Binary alloy on the hcp lattice, with V₁, V₁′, V₃ and W

The infinite hcp lattice consists of the integer points (x, y, z) with x − y ≡ 0 mod 3 for even z and x − y ≡ 1 mod 3 for odd z, with metric R² = x² + xy + y² + 2z². Each site has an occupation n = 0 or 1, and H = Σ V nᵢnⱼ + Σ W nᵢnⱼnₖ, counting each pair once, with couplings labelled by symmetry class. A solute atom has n = 1, and a host atom n = 0. W acts on every image of the equilateral triangle (0,0,0), (1,1,0), (1,0,1) (6 per site).

class | R² | example | pairs per site
1 | 3 | (0,0,0) to (1,1,0), Δz = 0 | 3
1′ | 3 | (0,0,0) to (1,0,1), Δz = ±1 | 3
3 | 8 | (0,0,0) to (0,0,2) | 1

Bound the least energy per site E₀ at each concentration θ from 0 to 1/2, for (V₁, V₁′, V₃, W) = (20, 10, 3, 3), (12, 12, 11, 4) and (6, 4, 2, 1).

With spatial averages θ = ⟨n⟩, P = ⟨nᵢnⱼ⟩ and T = ⟨nᵢnⱼnₖ⟩, the energy per site is E = 3V₁P₁ + 3V₁′P₁′ + V₃P₃ + 6WT. An inequality that holds in every state of a small cluster can be averaged over all the cluster's symmetry images. That makes it a linear constraint on these moments in any configuration, periodic or not. Below, a, b, c, … are the values on a cluster's sites, in order, and brackets give the classes of their pairs. Coexisting domains of two structures attain the chord between their points (θ, E). Kanamori's method proves a chord to be E₀ by writing E minus the chord as a sum of nonnegative terms.

For (20, 10, 3, 3), E = 60P₁ + 30P₁′ + 3P₃ + 18T. A search of periodic cells suggests these structures, with moments (θ, P₁, P₁′, P₃, T):
I: the pure host; (0, 0, 0, 0, 0); E = 0
II: solute atoms only where 2x − z ≡ 0 mod 5 (10-site cell, space group C2/c); (1/5, 0, 0, 0, 0); E = 0
III: solute atoms only at (0,0,0), (0,2,1), with periods (0,0,2), (2,2,0), (−2,4,0) (8-site cell, D0₁₉ order); (1/4, 0, 0, 1/4, 0); E = 3/4
IV: solute atoms only where x + z ≡ 0 mod 3 (6-site cell, space group C2/c); (1/3, 0, 1/9, 0, 0); E = 10/3
V: solute atoms only where 2x − z ≡ 0, 1 mod 5 (10-site cell, space group C2/c); (2/5, 1/15, 2/15, 0, 0); E = 8
VI: solute atoms only where x + y ≡ 0 mod 2 (4-site cell, B19 order); (1/2, 1/6, 1/6, 1/2, 0); E = 33/2

Chord I–II is exact, as E = 60P₁ + 30P₁′ + 3P₃ + 18T ≥ 0.
On the triangular bipyramid a (1,0,−1), b (2,−1,0), c (0,0,0), d (1,1,0), e (1,0,1) [bc, bd, cd in class 1; ab, ac, ad, be, ce, de in 1′; ae in 3], the integer N = a+b+c+d+e has ⟨N⟩ = 5θ and ⟨N²⟩ = 5θ + 6P₁ + 12P₁′ + 2P₃, so (N−1)(N−2) ≥ 0 gives L₁ = 1 − 5θ + 3P₁ + 6P₁′ + P₃ ≥ 0.
Chord II–III is exact, as E − (15θ − 3) = 3L₁ + 51P₁ + 12P₁′ + 18T ≥ 0.
On the regular tetrahedron a (2,−1,0), b (0,0,0), c (1,1,0), d (1,0,1) [ab, ac, bc in 1; ad, bd, cd in 1′], N = a+b+c+d has ⟨N⟩ = 4θ and ⟨N²⟩ = 4θ + 6P₁ + 6P₁′, so (N−1)(N−2) ≥ 0 gives L₂ = 1 − 4θ + 3P₁ + 3P₁′ ≥ 0.
Chord III–IV is exact, as E − (31θ − 7) = 3L₁ + 4L₂ + 39P₁ + 18T ≥ 0.
On (0,0,0), (1,1,0), (−1,2,0) [all pairs in class 1], (a+b+c−1)(a+b+c−2) ≥ 0 gives L₃ = 1 − 3θ + 3P₁ ≥ 0.
Chord IV–V is exact, as E − (70θ − 20) = 3L₁ + 4L₂ + 13L₃ + 18T ≥ 0.
On the sites of L₁, N = a+b+c+d+e has ⟨N⟩ = 5θ and ⟨N²⟩ = 5θ + 6P₁ + 12P₁′ + 2P₃, so (N−2)(N−3) ≥ 0 gives L₄ = 3 − 10θ + 3P₁ + 6P₁′ + P₃ ≥ 0.
Chord V–VI is exact, as E − (85θ − 26) = 4L₂ + 13L₃ + 3L₄ + 18T ≥ 0.

The formation energies E − 111θ are −111/5 (II), −27 (III), −101/3 (IV), −182/5 (V) and −39 (VI). A linear program at fixed θ also bounds E₀, starting from the range that the one-site moment leaves each term alone (Fréchet's inequalities). The table gives its bound at the θ of II, III, IV, V and VI as larger clusters are admitted, and the worst gap there, relative to the 9 by which VI beats a random arrangement with the same θ, which has E = 51/2.

θ | 1/5 | 1/4 | 1/3 | 2/5 | 1/2 | gap
each term alone (Fréchet) | 0 | 0 | 0 | 0 | 0 | 183%
plus L on ≤ 3 sites | 0 | 0 | 0 | 4 | 10 | 72%
plus L on ≤ 4 sites | 0 | 0 | 10/3 | 8 | 15 | 17%
plus L on ≤ 5 sites | 0 | 3/4 | 10/3 | 8 | 33/2 | 0

For (12, 12, 11, 4), E = 36P₁ + 36P₁′ + 11P₃ + 24T. The candidates are:
I: θ = 0, E = 0
II: θ = 1/5, E = 0
IV: θ = 1/3, E = 4
V: θ = 2/5, E = 36/5
VII: solute atoms only where 2x + 2y + z ≡ 0, 3 mod 4 (4-site cell, space group C2/m); (1/2, 1/6, 1/4, 0, 1/12); E = 17

Chord I–II is exact, as E = 36P₁ + 36P₁′ + 11P₃ + 24T ≥ 0.
Chord II–IV is exact, as E − (30θ − 6) = 6L₁ + 18P₁ + 5P₃ + 24T ≥ 0.
Chord IV–V is exact, as E − (48θ − 12) = 6L₁ + 6L₃ + 5P₃ + 24T ≥ 0.
On the regular tetrahedron a (2,−1,0), b (0,0,0), c (1,1,0), d (1,0,1) [ad, bd, cd in class 1′; abd, acd, bcd in T], L₅ = ⟨abcd + d(1−a)(1−b)(1−c)⟩ = θ − 3P₁′ + 3T ≥ 0.
Chord V–VII is exact, as E − (98θ − 32) = 2L₃ + 10L₄ + 8L₅ + P₃ ≥ 0.
The formation energies E − 107θ are −107/5 (II), −95/3 (IV), −178/5 (V) and −73/2 (VII).

For (6, 4, 2, 1), E = 18P₁ + 12P₁′ + 2P₃ + 6T. The candidates are:
I: θ = 0, E = 0
II: θ = 1/5, E = 0
IV: θ = 1/3, E = 4/3
V: θ = 2/5, E = 14/5
VI: θ = 1/2, E = 6

Chord I–II is exact, as E = 18P₁ + 12P₁′ + 2P₃ + 6T ≥ 0.
Chord II–IV is exact, as E − (10θ − 2) = 2L₁ + 12P₁ + 6T ≥ 0.
Chord IV–V is exact, as E − (22θ − 6) = 4L₂ + 2L₃ + 2P₃ + 6T ≥ 0.
Chord V–VI is exact, as E − (32θ − 10) = 4L₃ + 2L₄ + 6T ≥ 0.
The formation energies E − 38θ are −38/5 (II), −34/3 (IV), −62/5 (V) and −13 (VI). At θ = 1/2 the linear program's bound, with Fréchet's inequalities always kept, drops from 6 to 5 without L₃ and 5 without L₄. No other single L matters there.

The searches whose results were kept took 0.05 s, with candidate clusters and inequalities already listed.